Gap of a valence-bond solid of spin 3

An infinite chain repeats the sites A, B, of spins 3, 3. H = Σhᵢ has 4P(5) + 4P(6) on AB and P(3) + P(4) + P(5) + P(6) on BA, where P(J) projects two neighbours on total spin J. Bound the bulk gap Δ.

All bounds are rounded outwards (lower ones down, upper ones up). The percentage width comes from the printed bounds, as does the percentage after “at least”, which is rounded down.

The ground state Ω has n = 2, 4 spin-½ singlets on AB, BA, which caps J at 4, 2, and is unique by the AKLT argument. With x = Sᵢ·Sᵢ₊₁:
AB: J = 0, 1, 2, 3, 4, 5, 6 has x = −12, −11, −9, −6, −2, 3, 9, so h = −(x + 12)(x + 11)(x + 9)(x + 6)(x + 2)(5x − 48)/935550
BA: J = 0, 1, 2, 3, 4, 5, 6 has x = −12, −11, −9, −6, −2, 3, 9, so h = −(x + 12)(x + 11)(x + 9)(5x³ − 56x² + 102x − 72)/340200

Upper bounds. The single mode ΣuᵢSᵢᶻΩ is orthogonal to Ω. Sᵢᶻ raises a bond's total spin J by at most 1, so the bond costs K|uᵢ − uᵢ₊₁|², with K the product of the top J's probability, the mean squared matrix element and the first penalty. Correlations are ⟨SᵢᶻSⱼᶻ⟩ = (Sᵢ+1)(Sⱼ+1)/3 times −n/(n+2) for each bond between.
bond | J: probability | squared element | K | −n/(n+2)
AB | 0: 3/35, 1: 8/35, 2: 72/245, 3: 9/35, 4: 33/245 | 4 → 5: 10/9 | 88/147 | −1/2
BA | 0: 5/21, 1: 10/21, 2: 2/7 | 2 → 3: 2 | 4/7 | −2/3
For uᵢ = (−1)ⁱ a cell has energy 688/147 and squared norm 112/3, so Δ ≤ 43/343. Optimizing a plane wave that alters Ω's matrix-product tensors on 1, 2 sites (22, 160 parameters, 0.1 s) gives Δ ≤ 0.114, 0.0713 at a phase per cell of 0. On 1 site, waves with Sᶻ = 0, 1, 2 give 0.114, 0.114, 0.385.

On three sites the penalized spins of the two bonds overlap by 6j symbols. The lowest sectors of h₁ + h₂ with several states in which both bonds can be penalized:
sites | total spin | bond spins | overlaps | least nonzero level
ABA | 2 | 5 × 3,4,5 | [[√77/21,1/7,1/42]] | (E − 1)²(147E² − 735E + 473) = 0, E = 0.7586
ABA | 3 | 5,6 × 3,4,5,6 | [[√77/14,17√11/154,3/28,√143/924], [√91/42,3√13/154,√143/924,1/924]] | (E − 1)²(21609E⁴ − 216090E³ + 661647E² − 607110E + 140569) = 0, E = 0.3509
ABA | 4 | 5,6 × 3,4,5,6 | [[√455/42,13√429/462,23/84,√55/132], [√1001/66,√195/66,√55/132,1/132]] | (E − 1)²(1323E⁴ − 13230E³ + 38613E² − 27690E + 1859) = 0, E = 0.07472
ABA | 5 | 5,6 × 3,4,5,6 | [[0,2√11/11,1/2,√110/66], [√2002/66,3√10/22,√110/66,1/33]] | (E − 1)²(E − 5)(33E² − 165E + 91) = 0, E = 0.6312
ABA | 6 | 5,6 × 3,4,5,6 | [[−√14/6,1/√22,2/3,2√33/33], [√462/33,3√6/11,2√33/33,1/11]] | 1
ABA | 7 | 5,6 × 4,5,6 | [[−2√11/11,1/2,√187/22], [2√17/11,√187/22,5/22]] | 1
BAB has the same least levels as ABA.
Over all sectors, listed or not, the nonzero levels are at least 0.0747 on ABA and BAB. As H² ≥ Σ(hᵢ + hᵢ₊₁)² − Σhᵢ², and h² is at most its largest weight times h, H² ≥ γH holds with γ, set by AB, equal to 0.0747 + 0.0747 − 4, which is not positive.

Lower bounds. Let εₘ be the least nonzero level of m consecutive terms with open ends. Terms more than 1 apart commute, so their products are ≥ 0, and ‖h‖ ≤ 4. Squaring the block and adding its translates, as Knabe did, then gives Δ ≥ (mεₘ − 4)/(m − 1), which no length below makes positive. More flexibly, a semidefinite program makes Σᵢⱼhᵢhⱼ/(m − |i − j|) − γΣhᵢ/m + Y⊗1 − 1⊗Y ≥ 0 on the block, where Y acts on the excited states of m − 1 terms, within each total spin. Over all translates Y cancels and only distant products are missing, so H² ≥ γH and Δ ≥ γ.
m | largest matrix | εₘ ≥ | its total spin and sites | unknowns in Y | γ | seconds
2 | 7 | 0.0747 | 4, ABA | 6 | fails (≈ −1.6) | 0.07
3 | 33 | 0.0606 | 2, ABAB | 182 | fails (≈ −0.16) | 0.6
4 | 189 | 0.0721 | 4, ABABA | 5784 | 0.0348 | 51

What mattered at m = 4. Each version of that inequality is limited by a worst block state (uncertified), whose products at distance 0, 1, … add up to about the best γ, in units of its energy. With Y = 0 it has 15, 35, 35, 15% of its energy on successive terms (averaged over degenerate states), whereas Y forces equal shares, on average over where the block starts.
version | % of its energy in the leading parts of h | products by distance | γ
Y = 0 | BA(3): 51, BA(4): 21, AB(5): 21, AB(6): 4, the rest: 3 | 1.754, −2.410, 0.310, 0.009 | none
no products beyond distance 1 | BA(3): 44, BA(4): 26, AB(5): 19, AB(6): 7, the rest: 4 | 1.766, −2.318 | none
full | BA(3): 57, BA(4): 19, AB(5): 18, AB(6): 4, the rest: 2 | 1.6584, −1.9577, 0.3257, 0.0085 | 0.0348

So 0.0348 ≤ Δ ≤ 0.0713, a width of 51% of the upper bound. The bound from the best explicit u above is too high by at least 75%.